Delsarte–Yudin bounds for 115 pure states on ℂP⁴ with the Gaussian core exp(−10r²)

N = 115 pure states of a system with 5 levels act as classical particles. Unit vectors x and y have the distance r = √(1 − |⟨x,y⟩|²). The energy E sums exp(−10r²) over all 6555 pairs, and E₀ is its minimum.

Bounds are rounded outwards (lower ones down, upper ones up). Gaps come from the printed bounds, and shares of the gap are rounded so that they add up.

With t = |⟨x,y⟩|², a pair has f(t) = exp(10t − 10). The zonal polynomials of ℂP⁴ are P₁ = (5t − 1)/4, P₂ = (21t² − 12t + 1)/10, P₃ = (84t³ − 84t² + 21t − 1)/20, P₄ = (330t⁴ − 480t³ + 216t² − 32t + 1)/35, … By the addition theorem, each structure factor S_k = 1 + (2/115) Σ_pairs P_k(t) is a sum of squares. For h = Σ c_k P_k,
E = 6612.5 c₀ − 57.5 h(1) + Σ_pairs (f − h) + 57.5 Σ_(k≥1) c_k S_k,
so E₀ ≥ 6612.5 c₀ − 57.5 h(1) if h ≤ f and c₁, c₂, … ≥ 0.

Where should h touch f? The uniform moments are ⟨t^j⟩ = 1/5, 1/15, 1/35, 1/70, … If S₁ to S_m vanished, a particle's 114 partners would have Σ t^j = 115⟨t^j⟩ − 1 = 22, 20/3, 16/7, 9/14, … up to j = m. Rule m, the Gauss or Radau quadrature for these sums, puts w partners at each root t of a polynomial. As f's derivatives are nonnegative, its Hermite interpolant there is an h ≤ f. Each has c_k ≥ 0, and proves E₀ ≥ 57.5 Σ w f. The last column is the rule's own 1 + Σ w P_(m+1)(t), which no real configuration can make negative. All entries are calculated from the unrounded t and w.
m | polynomial | t (w) | f(t) | lower bound | S_(m+1)
1 | 57t − 11 | 0.193 (114) | 0.0003127 | 2.04 | −5.1
2 | t(33t − 10) | 0 (41.4), 10/33 (72.6) | 4.540×10⁻⁵, 0.0009399 | 4.03 | −1.1
3 | 189t² − 78t + 4 | 0.060 (62.21), 0.353 (51.79) | 8.273×10⁻⁵, 0.001544 | 4.895 | 1.5
At m = 4, the rule has a root outside (0, 1). Rule 3 has S₅ = 1.5, S₆ = 0.33, S₇ = 1.3, S₈ = 1.0, S₉ = 0.91, and nothing negative up to k = 16, so by duality those degrees add nothing.

For an explicit h of degree 3, round the nodes to 0.05, 0.05, 0.35, 0.35 (doubled where h is tangent). Calculated unrounded and shown to 7 decimals, f's divided differences are
order 0: 0.0000749, 0.0000749, 0.0015034, 0.0015034
order 1: 0.0007485, 0.004762, 0.0150344
order 2: 0.0133781, 0.0342414
order 3: 0.0695444
h = 0.0000749 + 0.0007485(t − 0.05) + 0.0133781(t − 0.05)² + 0.0695444(t − 0.05)²(t − 0.35)
= 0.00001 + 0.0020186t − 0.0179168t² + 0.0695444t³
= 0.0012063 + 0.0113072 P₁ + 0.0245845 P₂ + 0.0165582 P₃.
Here f − h = (t − 0.05)²(t − 0.35)² f⁽⁴⁾(ξ)/24 ≥ 0, h(1) = 0.0536562 and E₀ ≥ 4.89.

The best of 457 numerical descents has, numerically, 115 inequivalent sites, with t from 8×10⁻⁶ to 0.464. Its verified energy gives 4.895 ≤ E₀ ≤ 5.209. Relative to the upper bound, the gap is 61% at degree 1, 23% at 2 and 6.0% at 3.

Of the remaining gap of 0.314, Σ (f − h) supplies 84.1% (all shares are uncertified, and from unrounded values). Here the trial's pairs are assigned to the relaxed optimum's nearest shell in t:
r | partners, relaxed | partners, trial | share of gap
0.805 | 51.8 | 50.59 | 54.4%
0.970 | 62.2 | 63.41 | 29.7%
The S_k supply 15.9%. Forbidding P_k at degree 3 adds the last column to the relative gap. A 0 means zero within the solvers' tolerance.
k | c_k | relaxed S_k | trial S_k | share of gap | loss
1 | 0.0115 | 0 | 0.00015 | under 0.1% | 85%
2 | 0.0252 | 0 | 0.0029 | 1.3% | 55%
3 | 0.0175 | 0 | 0.045 | 14.6% | 17%

No slack term can exceed the gap, so a ground state has every r ≥ 0.32 (by interval bounds on the last f − h; the trial's least is 0.732) and S₁ ≤ 0.314/(57.5c₁) ≤ 0.48.